A Delsarte–Yudin test of a cyclic code of length 12 and dimension 3 over GF(5) as a ground state of 1/r⁶ on S⁴⁷

N = 125 classical particles lie on the unit sphere in ℝ⁴⁸, and r is the chord between two. The energy E sums 1/r⁶ over all 7750 pairs, and E₀ is its minimum. The candidate is the sequences of length 12 over GF(5) that obey the linear recurrence with characteristic polynomial z³ + 2z² + z + 1, with each symbol replaced by a vertex of a regular simplex in ℝ⁴ centred at 0 and the whole vector normalized.

Bounds are rounded outwards (lower ones down, upper ones up). Unlike other decimals, differences from a bound (also as percentages) use its printed value.

Words that differ in w places have the inner product 1 − (5/48)w. The code is linear, and listing it gives each word's partners as 12 at w = 8, 48 at w = 9, 48 at w = 10, 16 at w = 12.

With t = x·y = 1 − r²/2, a pair has f(t) = 1/(2 − 2t)³. The zonal polynomials of S⁴⁷ are P₁ = t, P₂ = (48t² − 1)/47, P₃ = (50t³ − 3t)/47, P₄ = (2600t⁴ − 300t² + 3)/2303, … Decimals are calculated from unrounded values, and then rounded.
t | partners n | f | P₂ | P₃ | P₄
−1/4 | 16 | 8/125 | 2/47 | −1/1504 | −179/73696
−1/24 | 48 | 1728/15625 | −11/564 | 839/324864 | 0.0010799
1/16 | 48 | 512/3375 | −13/752 | −359/96256 | 0.00081103
1/6 | 12 | 27/125 | 1/141 | −29/5076 | −11/7614
So E/N = ½ Σ n f = 1139498/140625. The candidate's structure factors S_k = 1 + Σ n P_k are S₁ = 0, S₂ = 0, S₃ = 15625/18048, S₄ = 1.0346, so it's a 2-design. Any configuration's S_k are sums of squares, and for h = Σ c_k P_k,
2E/N = 125c₀ − h(1) + Σ n (f − h) + Σ_(k≥1) c_k S_k.
A bound needs h ≤ f and c₁, c₂, … ≥ 0.

Interpolating f at its own −1/4, −1/4, −1/24, −1/24, 1/16, 1/16, 1/6, 1/6 gives Newton coefficients 8/125, 96/625, 131328/390625, 0.57189, 0.99478, 1.5669, 2.7082, 4.4172, and h = 0.14343 + 0.46852 P₁ + 1.0075 P₂ + 1.7779 P₃ + 2.5976 P₄ + 3.4718 P₅ + 2.9851 P₆ + 2.958 P₇. It proves E₀/N ≥ 1.259, and misses the candidate by (c₃S₃ + c₄S₄ + c₅S₅ + c₆S₆ + c₇S₇)/2 ≈ 6.84.

In an ideal 3-design, the 124 partners would have Σt = −1, Σt² = 77/48, Σt³ = −1. Gauss quadrature puts them at the roots of 3648t² + 2256t − 29, that is at −0.631, 0.0126, with weights 3.98, 120.02. Let h touch f nearby. The divided differences of f at −2/3, −2/3, 0, 0 are
order 0: 27/1000, 27/1000, 1/8, 1/8
order 1: 243/5000, 147/1000, 3/8
order 2: 369/2500, 171/500
order 3: 729/2500
Newton's products expand as
t + 2/3 = 2/3 + P₁
(t + 2/3)² = 67/144 + (4/3) P₁ + (47/48) P₂
(t + 2/3)²t = 1/36 + (227/450) P₁ + (47/36) P₂ + (47/50) P₃
So h = 5447/40000 + (24531/62500) P₁ + (21009/40000) P₂ + (34263/125000) P₃. The slack f − h = (9/5000)(t + 2/3)²t²(267 − 404t + 162t²)/(1 − t)³ is nonnegative on [−1, 1). Hence E₀/N ≥ (125c₀ − h(1))/2 = (125 × 5447/40000 − 166/125)/2, and
7.846 ≤ E₀/N ≤ 8.104.

These bounds differ by 0.258, which is 32% of the 0.794 saved over random positions. Of the slack, 11.8% comes from t = −1/4, 2.9% from t = −1/24, 10.3% from t = 1/16, 28.7% from t = 1/6 and 46.3% from S₃.

Lower degrees give 7.56 (degree 1, contacts at −0.008) and 7.77 (degree 2, contacts at −1, 0.005).